Delsarte–Yudin bounds for 31 particles on the sphere S⁴ with the Yukawa repulsion exp(−2.5r)/r

N = 31 classical particles lie on the unit sphere in ℝ⁵, and r is the chord between two. The energy E sums exp(−2.5r)/r over all 465 pairs, and E₀ is its minimum.

Bounds are rounded outwards (lower ones down, upper ones up). Gaps come from the printed bounds, and shares of the gap are rounded so that they add up.

Write exp(−2.5r)/r as f(t), with t = x·y = 1 − r²/2. The zonal polynomials of S⁴ are P₁ = t, P₂ = (5t² − 1)/4, P₃ = (7t³ − 3t)/4, P₄ = (21t⁴ − 14t² + 1)/8, P₅ = (33t⁵ − 30t³ + 5t)/8, P₆ = (429t⁶ − 495t⁴ + 135t² − 5)/64, … By the addition theorem, each structure factor S_k = 1 + (2/31) Σ_pairs P_k(t) is a sum of squares. For h = Σ c_k P_k,
E = 480.5 c₀ − 15.5 h(1) + Σ_pairs (f − h) + 15.5 Σ_(k≥1) c_k S_k,
so E₀ ≥ 480.5 c₀ − 15.5 h(1) if h ≤ f and c₁, c₂, … ≥ 0.

Where should h touch f? The uniform moments are ⟨t^j⟩ = 0, 1/5, 0, 3/35, 0, 1/21, … If S₁ to S_m vanished, a particle's 30 partners would have Σ t^j = 31⟨t^j⟩ − 1 = −1, 26/5, −1, 58/35, −1, 10/21, … up to j = m. Rule m, the Gauss or Radau quadrature for these sums, puts w partners at each root t of a polynomial. As f's derivatives are nonnegative, its Hermite interpolant there is an h ≤ f. Each has c_k ≥ 0, and proves E₀ ≥ 15.5 Σ w f. The last column is the rule's own 1 + Σ w P_(m+1)(t), which no real configuration can make negative. All entries are calculated from the unrounded t and w.
m | polynomial | t (w) | f(t) | lower bound | S_(m+1)
1 | 30t + 1 | −1/30 (30) | 0.01912 | 8.89 | −6.5
2 | (t + 1)(145t − 21) | −1 (4.67), 0.145 (25.33) | 0.003369, 0.02908 | 11.65 | −6.3
3 | 125t² + 20t − 21 | −0.498 (13.32), 0.338 (16.68) | 0.007634, 0.04889 | 14.214 | −1.6
4 | (t + 1)(147t² − 2t − 21) | −1 (1.07), −0.371 (14.64), 0.385 (14.29) | 0.003369, 0.009614, 0.05632 | 14.715 | −0.20
5 | 77t³ + 70t² − 13t − 10 | −0.942 (1.41), −0.355 (14.49), 0.388 (14.1) | 0.003678, 0.009908, 0.05689 | 14.740 | 3.9
At m = 6, the rule has a root outside (−1, 1). Rule 5 has S₇ = 0.93, S₈ = −0.33, S₉ = 0.74, S₁₀ = 1.4, S₁₁ = 1.1.

For an explicit h of degree 5, round the nodes to −0.9, −0.9, −0.4, −0.4, 0.4, 0.4 (doubled where h is tangent). Calculated unrounded and shown to 5 decimals, f's divided differences are
order 0: 0.00392, 0.00392, 0.00911, 0.00911, 0.05903, 0.05903
order 1: 0.00606, 0.01038, 0.01687, 0.06239, 0.1839
order 2: 0.00863, 0.01298, 0.0569, 0.15188
order 3: 0.0087, 0.03379, 0.11872
order 4: 0.0193, 0.06533
order 5: 0.03541
h = 0.00392 + 0.00606(t + 0.9) + 0.00863(t + 0.9)² + 0.0087(t + 0.9)²(t + 0.4) + 0.0193(t + 0.9)²(t + 0.4)² + 0.03541(t + 0.9)²(t + 0.4)²(t − 0.4)
= 0.01985 + 0.0443t + 0.07329t² + 0.10739t³ + 0.0972t⁴ + 0.03541t⁵
= 0.04284 + 0.09876 P₁ + 0.11047 P₂ + 0.07976 P₃ + 0.03703 P₄ + 0.00858 P₅.
Here f − h = (t + 0.9)²(t + 0.4)²(t − 0.4)² f⁽⁶⁾(ξ)/720 ≥ 0, h(1) = 0.3774 and E₀ ≥ 14.73.

Rule 5 violates S₈ ≥ 0. Linear programs go further, with h ≤ f proved in interval arithmetic.
degree | k > 5 held at S_k ≈ 0 | nearest shells t (w) with w ≥ 0.01, uncertified | lower bound | next S_k ≤ −0.002 (k ≤ 20) | seconds
8 | 8 | −0.846 (0.88), −0.352 (14.37), 0.388 (14.08) | 14.741 | – | 0.07

The best of 1000 numerical descents has, numerically, 6 kinds of site (8 + 8 + 6 + 4 + 4 + 1), with t from −0.998 to 0.498. Its verified energy gives 14.741 ≤ E₀ ≤ 14.857. Random positions average 27.09, so the correlation energy (the amount that the upper bound saves) is 12.23. Relative to the correlation energy, the gap is 49% at degree 1, 26% at 2, 5.3% at 3, 1.2% at 4, 0.96% at 5 and 0.95% at 8.

Of the remaining gap of 0.116, Σ (f − h) supplies 37.2% (all shares are uncertified, and from unrounded values). Here the trial's pairs are assigned to the relaxed optimum's nearest shell in t:
r | partners, relaxed | partners, trial | share of gap
1.106 | 14.1 | 13.55 | 23.7%
1.644 | 14.4 | 15.23 | 13.4%
1.922 | 0.88 | 0.26 | 0.1%
2.000 | 0.67 | 0.97 | under 0.1%
The S_k supply 62.8%. Forbidding P_k at degree 8 adds the last column to the relative gap. A 0 means zero within the solvers' tolerance.
k | c_k | relaxed S_k | trial S_k | share of gap | loss
1 | 0.0987 | 0 | 2.3×10⁻⁷ | under 0.1% | 96%
2 | 0.110 | 0 | 0.00023 | 0.3% | 43%
3 | 0.0799 | 0 | 0.012 | 12.7% | 22%
4 | 0.0380 | 0 | 0.056 | 28.6% | 4.0%
5 | 0.00945 | 0 | 0.14 | 17.7% | 0.21%
6 | 0 | 3.9 | 3.7 | 0% | 0
7 | 0 | 0.79 | 0.31 | 0% | 0
8 | 0.000317 | 0 | 0.81 | 3.5% | 0.011%

No slack term can exceed the gap, so a ground state has every r ≥ 0.63 (by interval bounds on the last f − h; the trial's least is 1.002) and S₁ ≤ 0.116/(15.5c₁) ≤ 0.076, or |Σx| ≤ 1.6.